Which operators carry a lower bound: 9 electrons in 6 orbitals of F···F···SiH₃ with F1 1.24 Å from F2 and 2.88 Å from Si

The reacting complex F···F···SiH₃, with F1 1.24 Å from F2 and 2.88 Å from Si, in a straight line. Its heavy atoms lie along y. We keep 9 electrons in 6 atom-centred combinations of ROHF/def2-SVP orbitals of the doublet, and freeze the other 26. They are 1 = s(F2), 2 = sp(F1→F2), 3 = sp(F2→F1), 4 = px(F2), 5 = pz(F2), 6 = sp(Si).

Let a_p and b_p remove an up and a down electron from orbital p, and E_pq = a_p†a_q + b_p†b_q. Then H = Σ h_pq E_pq + ½ Σ (pq|rs) (E_pq E_rs − δ_qr E_ps) is defined by these rounded integrals, with h_pq = h_qp and (pq|rs) = (qp|rs) = (rs|pq). Any others are set to zero. That can drop small repulsion integrals, apart from their mean field, which we add to h. With that and the rounding, this H is only a model of the active space. Energies are in millihartree.
h11 = −6919, h22 = −4502, h33 = −6791, h44 = −6383, h55 = −6383, h66 = −1589, h12 = −274, h13 = −402, h16 = −42, h23 = −521, h26 = −13, h36 = 11
(11|11) = 957, (11|22) = 419, (11|33) = 857, (11|44) = 879, (11|55) = 879, (11|66) = 142, (22|22) = 1103, (22|33) = 577, (22|44) = 459, (22|55) = 459, (22|66) = 224, (33|33) = 1099, (33|44) = 890, (33|55) = 890, (33|66) = 157, (44|44) = 938, (44|55) = 844, (44|66) = 149, (55|55) = 938, (55|66) = 149, (66|66) = 422
(12|12) = 8, (13|13) = 116, (14|14) = 166, (15|15) = 166, (23|23) = 17, (24|24) = 2, (25|25) = 2, (26|26) = 2, (34|34) = 67, (35|35) = 67, (45|45) = 47
(11|12) = 31, (11|13) = −59, (11|16) = 5, (11|23) = −13, (11|26) = 6, (11|36) = −4, (22|12) = −57, (22|13) = 81, (22|23) = 21, (22|26) = 28, (33|12) = 13, (33|13) = 100, (33|16) = 3, (33|23) = 22, (33|26) = 10, (33|36) = −5, (44|12) = 18, (44|13) = 34, (44|16) = 4, (44|26) = 7, (44|36) = −4, (55|12) = 18, (55|13) = 34, (55|16) = 4, (55|26) = 7, (55|36) = −4, (66|12) = −8, (66|13) = 10, (66|16) = −2, (66|23) = −3, (66|26) = −4
(12|13) = −15, (12|26) = −2, (13|23) = 20, (13|26) = 2, (14|24) = 6, (14|34) = 46, (15|25) = 6, (15|35) = 46, (24|34) = 2, (25|35) = 2

E₀ is the lowest energy of this finite-basis H for 9 electrons with total spin 1/2. ⟨H⟩ is linear in the moments γ_pq = ⟨E_pq⟩ and Γ(pq|rs) = ⟨E_pq E_rs⟩ − δ_qr γ_ps, the spin-free one- and two-electron reduced density matrices (RDMs). As H is real, we can take the state to be real, with γ_pq = γ_qp and Γ(pq|rs) = Γ(rs|pq) = Γ(qp|sr). Minimizing ⟨H⟩ over all values of the moments that meet a chosen set of necessary conditions is a semidefinite program, and gives a lower bound (the variational 2-RDM method, or bootstrap).

Our operators are the excitations E_pq, the triplet excitations M_pq = √6 b_p†a_q, the singlet pairs S_pq = b_q a_p + b_p a_q, the triplet pairs T_pq = √6 a_q a_p, the hole pairs S† and T†, and c_p = √2 a_p and c†. The square roots only clear fractions. Averaging a state over all directions of its spin leaves γ and Γ unchanged, so we always do so, for trial states too. Then γ and Γ determine the averages of our operators' products. Normal ordering gives
⟨E_pq†E_rs⟩ = δ_pr γ_qs + Γ(qp|rs)
⟨M_pq†M_rs⟩ = 3δ_pr γ_qs − Γ(qp|rs) − 2Γ(qs|rp)
⟨S_pq†S_rs⟩ = Γ(pr|qs) + Γ(ps|qr)
For holes, add 2δ_pq w_rs + 2δ_rs w_pq − δ_ps w_rq − δ_rq w_ps to each Γ(pq|rs), where w = δ − γ.

The N-representability conditions that we impose are:
- Sum rules, two for the number of electrons and one for the total spin: R = Σ γ_pp − 9, R_pq = Σ_r Γ(pq|rr) − 8γ_pq and V = Σ Γ(pq|qp) + 24 are zero.
- Box bounds: 0 ≤ γ_pp ≤ 2, 0 ≤ Γ(pp|qq) ≤ 4, and any other γ is within ±1 and Γ within ±2.
- ⟨A†A⟩ ≥ 0 for each single operator A above.
- The square O†O has ⟨O†O⟩ ≥ 0 for every real combination O of the operators in a chosen basis, so that their moment matrix ⟨A†B⟩ is positive semidefinite. It has a block for each type of operator, and the constant 1 counts as type E. Complete blocks give the P (S, T), Q (S†, T†) and G (E, M) conditions.

This H is small enough to diagonalize, so we do that first. To make a trial state, we take the main kets of the exact lowest state, and optimize and round their amplitudes. This trial state, which we don't normalize, gives an upper bound. In its kets, pq creates the singlet pair a_p†b_q† + a_q†b_p†, pp creates a_p†b_p†, and a lone p creates a_p†.
ψ = 200|11 23 44 55 6⟩ + 154|11 22 44 55 6⟩ + 152|11 33 44 55 6⟩ + 28|11 22 44 55 3⟩ − 24|11 33 44 55 2⟩ − 10|22 33 44 55 6⟩ − 9|12 33 44 55 6⟩ − 7|11 22 33 44 6⟩ − 7|11 22 33 55 6⟩ − 7|13 22 44 55 6⟩ + 6|11 44 55 66 2⟩ + 5|11 44 55 66 3⟩ − 4|23 44 55 66 1⟩ − 4|33 44 55 66 1⟩ − 3|22 44 55 66 1⟩
Its energy is U ≈ −31047.683, and its correlation energy, counted from the determinant of its most occupied natural orbitals, is 39. The orbitals hold 2.00, 1.01, 1.00, 2.00, 2.00 and 0.99 electrons. By the gap we mean U minus the lower bound, and by a gain or loss a rise or fall of the lower bound. We also use E₀ to judge our progress and decide when to stop.

We start with all 157 operators in the basis. The bound is then −31047.840, and the gap is 0.157. Adding the T1 and T2 conditions as well, ⟨O†O + OO†⟩ ≥ 0 for every cubic O, would leave 0.070. The question is which of our operators the bound needs, if we let the gap grow to a limit of about 3.5. Choices are made before rounding, and ties or very near ties are broken arbitrarily. Gains, losses and computed bounds follow from the rounded gaps, so a very small gain or loss shows as zero. Moments, matrix entries, weights and other diagnostics are each rounded from unrounded values, so they can disagree in the last digits, or show as zero when small. Numbers are computed in floating point unless they are called proved. Proved bounds are rounded outwards, and the windows between them come from the printed numbers, as do percentages. By the minimizer we mean the optimal moments, taken near their analytic centre if they aren't unique.

Leaving aside the smallest blocks:
block | operators | gap without it | gap with no other block
E | 37 | 0.360 | 72.4
M | 36 | 0.952 | 172.4
S | 21 | 0.440 | 3038
S† | 21 | 6.47 | 1757
T | 15 | 0.157 | 5010
T† | 15 | 0.174 | 4436

The dual solution is a certificate: it writes ⟨H⟩ as the bound plus nonnegative terms, such as weighted squares. A term's slack is its value in ψ, so the slacks add up to the gap and show where the bound, or ψ, falls short. In a tight certificate, an operator's square can therefore have a large weight only if the operator nearly annihilates ψ. A certificate's split into squares isn't unique, so squares that we quote in different places can come from different splits.

These are some of the certificate's main squares:
weight | operator | slack
369 | E66 − 0.22 E33 + 0.18 E12 − 0.76 + … | 0.029
198 | S13† + 0.77 S33† + 0.67 S23† + 0.17 S11† + … | 0.001
173 | M13 + 0.32 M33 + 0.22 M23 + 0.18 M11 + … | 0.013
108 | M33 + 0.88 M23 − 0.53 M32 − 0.19 M11 + … | 0.064
79 | E22 + 0.84 E13 − 0.81 E33 + 0.74 E32 + … | 0.005
75 | S22† − 0.82 S33† + 0.44 S12† + 0.13 S23† + … | 0.004
To see why E66 and the constant go together, note that E66|11 23 44 55 6⟩ = |11 23 44 55 6⟩. So this ket of ψ is annihilated by E66 − 1. Its square averages to 0.011 in ψ, against 1.0 for E66 alone.
The operator S33† + S23† puts an electron into the bonding combination of sp(F2→F1) and sp(F1→F2), φ3 + φ2 (where φ_p is orbital p), which already holds 1.96 electrons. So its square averages to only 0.066 in ψ, against 0.74 for S33† alone.
The operator M33 + M23 puts an electron into the bonding combination of sp(F2→F1) and sp(F1→F2), φ3 + φ2, which already holds 1.96 electrons. So its square averages to only 0.12 in ψ, against 1.9 for M33 alone.

Losses from leaving out sum rules instead: the R_pp → 0.006; the other R_pq → 0.000; the spin rules → 0.050; all but R → 0.092.

We first remove the whole of blocks T, T†, c and c†, which leaves a gap of 0.174. We then try removing each operator in turn, and drop E14, E15, E44, E45, E54, E55, E64, E65, M14, M15, M31, M44, M45, M54, M55, M64, M65, S11, S12, S13, S14, S15, S24, S25, S33, S34, S35, S36, S44, S45, S46, S55, S56, S24†, S25† and S45†, which add little. That leaves a gap of 0.191. From here we remove one operator at a time. Removing an operator is like adding an infinite ε to its diagonal entry in the moment matrix. As ε grows, the bound falls at the rate Z, the operator's diagonal entry in the certificate's Gram matrix. But Z shrinks as other operators take over, at first over the range r = −Z/(dZ/dε). So Zr is a rough guide to the loss. It is usually too low, and far too low if the others can't take over fully. One extra solve gives Z and r for every operator, from the interior-point solver's Hessian on the central path at a barrier weight of gap/200. The first time, we try every removal by solving again. After that we try the four with the least Zr, five at random, and those that lost least when last tried. We take the one that loses least, and the tables show it with a random sample of the others that we tried.

Next we remove these, with the gap after each: S46† → 0.196; S56† → 0.199; E16 → 0.205.

With 76 operators left, the gap is 0.205. We try 18 removals, and show 6.
operator | Z | r | Zr | loss
E22 | 106 | 0.0011 | 0.12 | 0.187
E53 | 12 | 0.00035 | 0.004 | 0.055
S16 | 0.034 | 0.28 | 0.010 | 0.020
S23 | 0.10 | 0.049 | 0.005 | 0.023
S26† | 0.60 | 0.0057 | 0.003 | 0.035
S66† | 4.7 | 0.00033 | 0.002 | 0.049
We remove S16, which takes a singlet pair from s(F2) and sp(Si). That makes the constant matter more: its loss rises from 0.026 to 0.042.
The new minimizer has Γ(66|66) = 0.0014 (0.0018 in ψ) and Γ(26|66) = −0.0165 (−0.0150 in ψ; coefficient −8 in ⟨H⟩, counting every term with this moment). For A = S66, B = S26 and C = S16,
⟨A†A⟩ = 2Γ(66|66) = 0.0029
⟨A†B⟩ = 2Γ(26|66) = −0.033, ⟨B†B⟩ = Γ(22|66) + Γ(26|62) = 0.52
⟨A†C⟩ = 2Γ(16|66) = 0.043, ⟨B†C⟩ = Γ(12|66) + Γ(16|62) = −0.01, ⟨C†C⟩ = Γ(11|66) + Γ(16|61) = 0.99
So O = A + 0.06B − 0.04C has ⟨O†O⟩ = −0.0010, against 0.00012 in ψ.

Next we remove these, with the gap after each: E11 → 0.244; E31 → 0.252; E24 → 0.286; E25 → 0.313.

With 71 operators left, the gap is 0.313. We try 12 removals, and show 7.
operator | Z | r | Zr | loss
E21 | 0.87 | 0.27 | 0.23 | 0.374
E35 | 0.057 | 0.46 | 0.026 | 0.048
M46 | 2.5 | 0.0047 | 0.012 | 0.273
M62 | 0.11 | 0.13 | 0.014 | 0.026
S15† | 133 | 0.000049 | 0.007 | 0.176
S34† | 50 | 0.00013 | 0.007 | 0.176
S66† | 1.8 | 0.0012 | 0.002 | 0.066
We remove M62, which moves an electron from sp(F1→F2) to sp(Si) and flips its spin.

With 70 operators left, the gap is 0.339. We try 12 removals, and show 8.
operator | Z | r | Zr | loss
E34 | 0.055 | 0.45 | 0.025 | 0.043
E35 | 0.055 | 0.45 | 0.025 | 0.043
E46 | 2.8 | 0.0012 | 0.003 | 0.338
E53 | 3.0 | 0.0010 | 0.003 | 0.058
M13 | 124 | 0.0019 | 0.24 | 0.281
S26 | 0.073 | 0.27 | 0.020 | 0.035
S34† | 50 | 0.00014 | 0.007 | 0.171
S35† | 50 | 0.00014 | 0.007 | 0.171
We remove S26, which takes a singlet pair from sp(F1→F2) and sp(Si).
The new minimizer has Γ(26|26) = −0.001 (0.002 in ψ; coefficient 2 in ⟨H⟩) and Γ(26|36) = 0.004 (0.000 in ψ; coefficient 0 in ⟨H⟩). For A = S66, B = S22, C = S23 and D = S26,
⟨A†A⟩ = 2Γ(66|66) = 0.0034
⟨A†B⟩ = 2Γ(26|26) = −0.0029, ⟨B†B⟩ = 2Γ(22|22) = 0.773
⟨A†C⟩ = 2Γ(26|36) = 0.0089, ⟨B†C⟩ = 2Γ(22|23) = 0.968, ⟨C†C⟩ = Γ(22|33) + Γ(23|32) = 1.258
⟨A†D⟩ = 2Γ(26|66) = −0.035, ⟨B†D⟩ = 2Γ(22|26) = −0.110, ⟨C†D⟩ = Γ(22|36) + Γ(23|62) = −0.029, ⟨D†D⟩ = Γ(22|66) + Γ(26|62) = 0.52
So O = A + 0.6B − 0.44C + 0.2D has ⟨O†O⟩ = −0.012, against 0.0085 in ψ.

Next we remove E34, which leaves a gap of 0.418.

With 68 operators left, the gap is 0.418. We try 10 removals, and show 7.
operator | Z | r | Zr | loss
E35 | 0.046 | 0.42 | 0.019 | 0.031
E41 | 8.5 | 0.0034 | 0.029 | 0.117
E56 | 3.2 | 0.0013 | 0.004 | 0.334
M53 | 5.0 | 0.00084 | 0.004 | 0.085
S11† | 204 | 0.0041 | 0.84 | 895
S36† | 1.8 | 0.051 | 0.092 | 0.210
S66† | 2.3 | 0.0022 | 0.005 | 0.166
We remove E35, which moves an electron from pz(F2) to sp(F2→F1).
The new minimizer has this moment matrix. For A = E52, B = E51 and C = E35,
⟨A†A⟩ = γ22 + Γ(25|52) = 0.00034
⟨A†B⟩ = γ12 + Γ(15|52) = 0.00063, ⟨B†B⟩ = γ11 + Γ(15|51) = 0.0012
⟨A†C⟩ = Γ(25|35) = 0.024, ⟨B†C⟩ = Γ(15|35) = −0.001, ⟨C†C⟩ = γ55 + Γ(35|53) = 1.00
So O = A − 0.4B − 0.02C has ⟨O†O⟩ = −0.00055, against 0.00040 in ψ.

Next we remove these, with the gap after each: E43 → 0.490; E53 → 0.490.

With 65 operators left, the gap is 0.490. We try 12 removals, and show 8.
operator | Z | r | Zr | loss
E12 | 46 | 0.00077 | 0.035 | 0.072
E23 | 32 | 0.0071 | 0.23 | 1.102
E41 | 6.5 | 0.0025 | 0.016 | 0.085
E56 | 3.5 | 0.0020 | 0.007 | 0.302
E62 | 1.5 | 0.57 | 0.86 | 2.107
M26 | 0.45 | 0.050 | 0.023 | 0.070
M53 | 2.6 | 0.0011 | 0.003 | 5.10
S44† | 103 | 0.0062 | 0.64 | 435
We remove M26, which moves an electron from sp(Si) to sp(F1→F2) and flips its spin. That makes E22 matter more: its loss rises from 0.820 to 1.347.

With 64 operators left, the gap is 0.560. We try 13 removals, and show 5.
operator | Z | r | Zr | loss
E12 | 45 | 0.00081 | 0.036 | 0.065
E46 | 3.4 | 0.0019 | 0.006 | 0.247
M34 | 0.89 | 0.16 | 0.14 | 0.173
S23 | 0.44 | 0.084 | 0.037 | 0.212
S14† | 151 | 0.000063 | 0.010 | 0.827
We remove E12, which moves an electron from sp(F1→F2) to s(F2). That makes E22 matter more: its loss rises from 1.347 to 2.55.

Next we remove M61, which leaves a gap of 0.730.

With 62 operators left, the gap is 0.730. We try 18 removals, and show 6.
operator | Z | r | Zr | loss
E46 | 4.3 | 0.0024 | 0.010 | 0.283
E61 | 0.22 | 0.83 | 0.18 | 0.400
E62 | 1.7 | 0.37 | 0.63 | 2.35
M12 | 151 | 0.0067 | 1.0 | 1.856
M24 | 0.50 | 0.13 | 0.065 | 0.130
S66† | 3.3 | 0.0060 | 0.020 | 0.410
We remove M24, which moves an electron from px(F2) to sp(F1→F2) and flips its spin.
The new minimizer has Γ(24|34) = 0.029 (0.022 in ψ; coefficient 4 in ⟨H⟩). For A = M42, B = M43, C = M34 and D = M24,
⟨A†A⟩ = 3γ22 − 2Γ(22|44) − Γ(24|42) = 0.0027
⟨A†B⟩ = 3γ23 − 2Γ(23|44) − Γ(24|43) = −0.0014, ⟨B†B⟩ = 3γ33 − 2Γ(33|44) − Γ(34|43) = 0.0041
⟨A†C⟩ = −3Γ(24|34) = −0.0870, ⟨B†C⟩ = −3Γ(34|34) = 0.067, ⟨C†C⟩ = 3γ44 − 2Γ(33|44) − Γ(34|43) = 2.992
⟨A†D⟩ = −3Γ(24|24) = 0.0658, ⟨B†D⟩ = −3Γ(24|34) = −0.087, ⟨C†D⟩ = −2Γ(23|44) − Γ(24|43) = −2.862, ⟨D†D⟩ = 3γ44 − 2Γ(22|44) − Γ(24|42) = 2.95
So O = A + 0.6B + 0.15C + 0.14D has ⟨O†O⟩ = −0.0028, against 0.00049 in ψ.

With 61 operators left, the gap is 0.860. We try 10 removals, and show 8.
operator | Z | r | Zr | loss
E51 | 4.6 | 0.0025 | 0.012 | 0.357
E56 | 4.7 | 0.0023 | 0.011 | 0.284
M21 | 0.61 | 1.2 | 0.73 | 1.055
M25 | 0.48 | 0.13 | 0.062 | 0.117
M34 | 0.045 | 0.82 | 0.037 | 0.082
M43 | 1.5 | 0.0035 | 0.005 | 4.98
M53 | 3.6 | 0.0014 | 0.005 | 5.09
S33† | 188 | 0.014 | 2.6 | 235.2
We remove M34, which moves an electron from px(F2) to sp(F2→F1) and flips its spin. That makes S23† matter more: its loss rises from 2.066 to 9.89.
The new minimizer has this moment matrix. For A = M42, B = M43 and C = M34,
⟨A†A⟩ = 3γ22 − 2Γ(22|44) − Γ(24|42) = 0.0034
⟨A†B⟩ = 3γ23 − 2Γ(23|44) − Γ(24|43) = 0.0025, ⟨B†B⟩ = 3γ33 − 2Γ(33|44) − Γ(34|43) = 0.005
⟨A†C⟩ = −3Γ(24|34) = −0.097, ⟨B†C⟩ = −3Γ(34|34) = 0.075, ⟨C†C⟩ = 3γ44 − 2Γ(33|44) − Γ(34|43) = 2.99
So O = A − 0.7B + 0.05C has ⟨O†O⟩ = −0.0051, against 0.00084 in ψ.

With 60 operators left, the gap is 0.942. We try 17 removals, and show 8.
operator | Z | r | Zr | loss
E23 | 34 | 0.017 | 0.58 | 2.12
E46 | 4.3 | 0.0037 | 0.016 | 0.277
E56 | 5.2 | 0.0023 | 0.012 | 0.277
M25 | 0.46 | 0.13 | 0.060 | 0.111
M42 | 18 | 0.011 | 0.20 | 6.32
M43 | 1.3 | 0.0089 | 0.012 | 4.96
M53 | 4.7 | 0.0015 | 0.007 | 5.09
S55† | 123 | 0.0063 | 0.77 | 435
We remove M25, which moves an electron from pz(F2) to sp(F1→F2) and flips its spin.
The new minimizer has Γ(25|35) = 0.028 (0.022 in ψ; coefficient 4 in ⟨H⟩) and Γ(25|53) = −0.950 (−0.956 in ψ; coefficient 4 in ⟨H⟩). For A = M52, B = M53, C = M25 and D = M35,
⟨A†A⟩ = 3γ22 − 2Γ(22|55) − Γ(25|52) = 0.0025
⟨A†B⟩ = 3γ23 − 2Γ(23|55) − Γ(25|53) = −0.0024, ⟨B†B⟩ = 3γ33 − 2Γ(33|55) − Γ(35|53) = 0.0038
⟨A†C⟩ = −3Γ(25|25) = 0.0633, ⟨B†C⟩ = −3Γ(25|35) = −0.084, ⟨C†C⟩ = 3γ55 − 2Γ(22|55) − Γ(25|52) = 2.951
⟨A†D⟩ = −3Γ(25|35) = −0.0836, ⟨B†D⟩ = −3Γ(35|35) = 0.065, ⟨C†D⟩ = −2Γ(23|55) − Γ(25|53) = −2.863, ⟨D†D⟩ = 3γ55 − 2Γ(33|55) − Γ(35|53) = 2.992
So O = A + 0.8B + 0.2C + 0.2D has ⟨O†O⟩ = −0.0044, against 0.0015 in ψ.

With 59 operators left, the gap is 1.053. We try 14 removals, and show 9.
operator | Z | r | Zr | loss
E56 | 5.0 | 0.0026 | 0.013 | 0.240
E62 | 1.7 | 0.34 | 0.58 | 2.41
M35 | 0.040 | 0.88 | 0.035 | 0.058
M43 | 1.4 | 0.0083 | 0.012 | 4.96
M52 | 33 | 0.0015 | 0.050 | 6.29
M53 | 2.2 | 0.0036 | 0.008 | 4.99
M63 | 0.11 | 0.94 | 0.10 | 0.232
M66 | 0.026 | 4.6 | 0.12 | 0.460
S66† | 3.4 | 0.0070 | 0.024 | 0.356
We remove M35, which moves an electron from pz(F2) to sp(F2→F1) and flips its spin.
The new minimizer has this moment matrix. For A = M52, B = M53 and C = M35,
⟨A†A⟩ = 3γ22 − 2Γ(22|55) − Γ(25|52) = 0.0030
⟨A†B⟩ = 3γ23 − 2Γ(23|55) − Γ(25|53) = 0.0017, ⟨B†B⟩ = 3γ33 − 2Γ(33|55) − Γ(35|53) = 0.0045
⟨A†C⟩ = −3Γ(25|35) = −0.091, ⟨B†C⟩ = −3Γ(35|35) = 0.070, ⟨C†C⟩ = 3γ55 − 2Γ(33|55) − Γ(35|53) = 2.99
So O = A − 0.7B + 0.05C has ⟨O†O⟩ = −0.0037, against 0.00084 in ψ.

Next we remove these, with the gap after each: M11 → 1.335; E46 → 1.491; E56 → 1.491; M46 → 1.491; M56 → 1.491.

With 53 operators left, the gap is 1.491. We try 11 removals, and show 8.
operator | Z | r | Zr | loss
E22 | 163 | 0.0043 | 0.70 | 3.39
E42 | 8.2 | 0.0023 | 0.019 | 0.234
E51 | 6.0 | 0.0028 | 0.017 | 0.234
M13 | 231 | 0.011 | 2.5 | 3.60
M43 | 1.6 | 0.0074 | 0.012 | 5.01
S26† | 0.57 | 0.070 | 0.040 | 0.248
S34† | 80 | 0.00026 | 0.021 | 2.59
S66† | 1.2 | 0.0091 | 0.011 | 0.270
We remove E42, which moves an electron from sp(F1→F2) to px(F2). That makes the constant matter more: its loss rises from 1.149 to 1.69.
The new minimizer has Γ(14|42) = 0.049 (0.00 in ψ; coefficient 12 in ⟨H⟩), γ11 = 2.00, γ12 = 0.002, γ22 = 1.02, Γ(14|41) = −1.99 and Γ(24|42) = −1.02. For O = E41 − E42,
⟨O†O⟩ = [γ11 + Γ(14|41)] + [γ22 + Γ(24|42)] − 2[γ12 + Γ(14|42)] = 0.010 + 0.000 − 0.102 = −0.092, against 0.002 in ψ.

Next we remove these, with the gap after each: E41 → 1.725; E51 → 1.725; E52 → 1.725; S26† → 1.980.

With 48 operators left, the gap is 1.980. We try 12 removals, and show 6.
operator | Z | r | Zr | loss
E13 | 167 | 0.0010 | 0.17 | 0.903
E21 | 1.6 | 0.65 | 1.0 | 28.4
E62 | 3.2 | 0.20 | 0.64 | 4.11
M32 | 55 | 0.0066 | 0.36 | 0.677
S35† | 71 | 0.00041 | 0.029 | 2.43
S66† | 1.3 | 0.011 | 0.014 | 0.212
We remove S66†, which puts a singlet pair into sp(Si).
The new minimizer has Γ(16|26) = 0.14 (0.00 in ψ; coefficient 0 in ⟨H⟩), γ11 = 1.99, γ22 = 1.02, γ66 = 0.99, Γ(11|22) = 2.02, Γ(12|21) = −1.01 and Γ(66|66) = 0.00. For O = S12† − 0.9 S66†,
⟨O†O⟩ = [2 − γ11 − γ22 + Γ(11|22) + Γ(12|21)] + 0.81[4 − 4γ66 + 2Γ(66|66)] − 3.6Γ(16|26) = 0.00 + 0.03 − 0.50 = −0.47, against 0.043 in ψ.

With 47 operators left, the gap is 2.192. We try 20 removals, and show 7.
operator | Z | r | Zr | loss
1 | 411 | 0.0017 | 0.70 | 2.47
E61 | 0.16 | 1.7 | 0.27 | 2.98
M16 | 12 | 0.016 | 0.19 | 2.15
M22 | 17 | 0.012 | 0.20 | 1.47
M43 | 2.3 | 0.0077 | 0.018 | 5.00
M53 | 2.3 | 0.0077 | 0.018 | 5.00
S23 | 0.48 | 0.066 | 0.032 | 0.289
We remove S23, which takes a singlet pair from sp(F1→F2) and sp(F2→F1).
The new minimizer has Γ(26|36) = 0.07 (0.00 in ψ; coefficient 0 in ⟨H⟩), Γ(26|26) = −0.031 (0.002 in ψ; coefficient 2 in ⟨H⟩), Γ(22|22) = 0.39, Γ(22|23) = 0.49, Γ(22|33) = 0.66, Γ(23|32) = 0.60 and Γ(66|66) = 0.00. For O = S66 + 0.7 S22 − 0.6 S23,
⟨O†O⟩ = 2Γ(66|66) + 0.98Γ(22|22) + 0.36[Γ(22|33) + Γ(23|32)] + 2.8Γ(26|26) − 2.4Γ(26|36) − 1.68Γ(22|23) = 0.00 + 0.38 + 0.45 − 0.09 − 0.17 − 0.82 = −0.25, against 0.030 in ψ.

With 46 operators left, the gap is 2.481. We try 13 removals, and show 7.
operator | Z | r | Zr | loss
E22 | 215 | 0.0043 | 0.92 | 92.8
M32 | 68 | 0.0078 | 0.53 | 0.95
M36 | 0.48 | 1.7 | 0.82 | 1.09
M53 | 2.4 | 0.0081 | 0.019 | 5.03
M66 | 0.042 | 2.8 | 0.12 | 0.359
S22 | 0.18 | 1.3 | 0.23 | 0.56
S35† | 68 | 0.00054 | 0.037 | 3.57
We remove M66, which flips the spin in sp(Si).
The new minimizer has Γ(16|62) = −0.14 (0.00 in ψ; coefficient 0 in ⟨H⟩). For A = M12 and B = M66,
⟨A†A⟩ = 3γ22 − 2Γ(11|22) − Γ(12|21) = 0.008
⟨A†B⟩ = −Γ(12|66) − 2Γ(16|62) = 0.256, ⟨B†B⟩ = 3γ66 − 3Γ(66|66) = 2.95
So O = A − 0.1B has ⟨O†O⟩ = −0.014, against 0.037 in ψ.

With 45 operators left, the gap is 2.840. We try 14 removals, and show 8.
operator | Z | r | Zr | loss
E13 | 153 | 0.0016 | 0.24 | 1.17
E33 | 89 | 0.012 | 1.1 | 3.23
M32 | 59 | 0.0071 | 0.42 | 0.82
M41 | 6.2 | 0.013 | 0.081 | 49.1
M43 | 2.6 | 0.0086 | 0.022 | 5.04
M51 | 6.2 | 0.013 | 0.081 | 49.1
S22 | 0.17 | 1.2 | 0.20 | 0.47
S16† | 15 | 0.0027 | 0.041 | 4.51
We remove S22, which takes a singlet pair from sp(F1→F2).
The new minimizer has Γ(26|26) = −0.114 (0.00 in ψ; coefficient 2 in ⟨H⟩), Γ(22|22) = 0.39 and Γ(66|66) = 0. For O = S66 + 0.3 S22,
⟨O†O⟩ = 2Γ(66|66) + 0.18Γ(22|22) + 1.2Γ(26|26) = 0.000 + 0.070 − 0.137 = −0.067, against 0.076 in ψ.

Next we remove S66, which leaves a gap of 3.31.

Every removal that we try now would take the gap past our limit, so we stop. A check of all the removals shows that the cheapest, of M32, would raise it to 3.90. We end with these 43 operators, for which the bound is −31050.99 and the gap is 3.31:
Block E: 1, E13, E21, E22, E23, E26, E32, E33, E36, E61, E62, E63, E66
Block M: M12, M13, M16, M21, M22, M23, M32, M33, M36, M41, M42, M43, M51, M52, M53, M63
Block S†: all but S24†, S25†, S26†, S45†, S46†, S56† and S66†

Losses don't add. Two operators that can stand in for each other lose more together than the sum, and two that need each other lose less. We try a random 40 of the 597 pairs that share an orbital or a block. These are the three that lose most relative to the sum, the two that lose least, and three more at random:
A | B | without A | without B | without both
E13 | M16 | 1.03 | 2.03 | 11.67
E26 | M16 | 21.96 | 2.03 | 31.2
E33 | E62 | 2.83 | 7.33 | 13.56
E33 | S34† | 2.83 | 5.43 | 34.4
M41 | M52 | 49.1 | 54.1 | 54.1
M53 | S15† | 5.07 | 5.43 | 191.6
S13† | S55† | 421 | 780 | 1016
S33† | S44† | 497 | 780 | 1143

The sum-of-squares certificate for the conditions that we chose, rounded to rational numbers and verified in exact arithmetic, proves E₀ ≥ −31051.00. These are some of its main squares:
weight | operator | slack
370 | S13† + 0.39 S23† + 0.31 S33† + 0.17 S22† + … | 0.01
287 | E66 − 0.46 E33 + 0.28 E32 − 0.78 + … | 0.28
257 | E22 + 0.36 E32 − 0.31 E23 − 1.17 + … | 0.58
226 | M13 + 0.25 M32 + 0.25 M23 + 0.19 M33 + … | 0.10
100 | M33 + 0.85 M23 − 0.36 M32 + 0.35 M12 + … | 0.19
88 | S12† + 0.93 S23† + 0.92 S33† + 0.22 S22† + … | 0.06
The operator S23† + S33† puts an electron into the bonding combination of sp(F1→F2) and sp(F2→F1), φ2 + φ3, which already holds 1.96 electrons. So its square averages to only 0.066 in ψ, against 1.2 for S23† alone.

With the trial state, we have proved −31051.00 ≤ E₀ ≤ −31047.68, a window of 3.32, or 8.5% of ψ's correlation energy. Our earlier diagonalization gave E₀ ≈ −31047.75, so the lower bound is off by 3.25 and the upper by 0.07.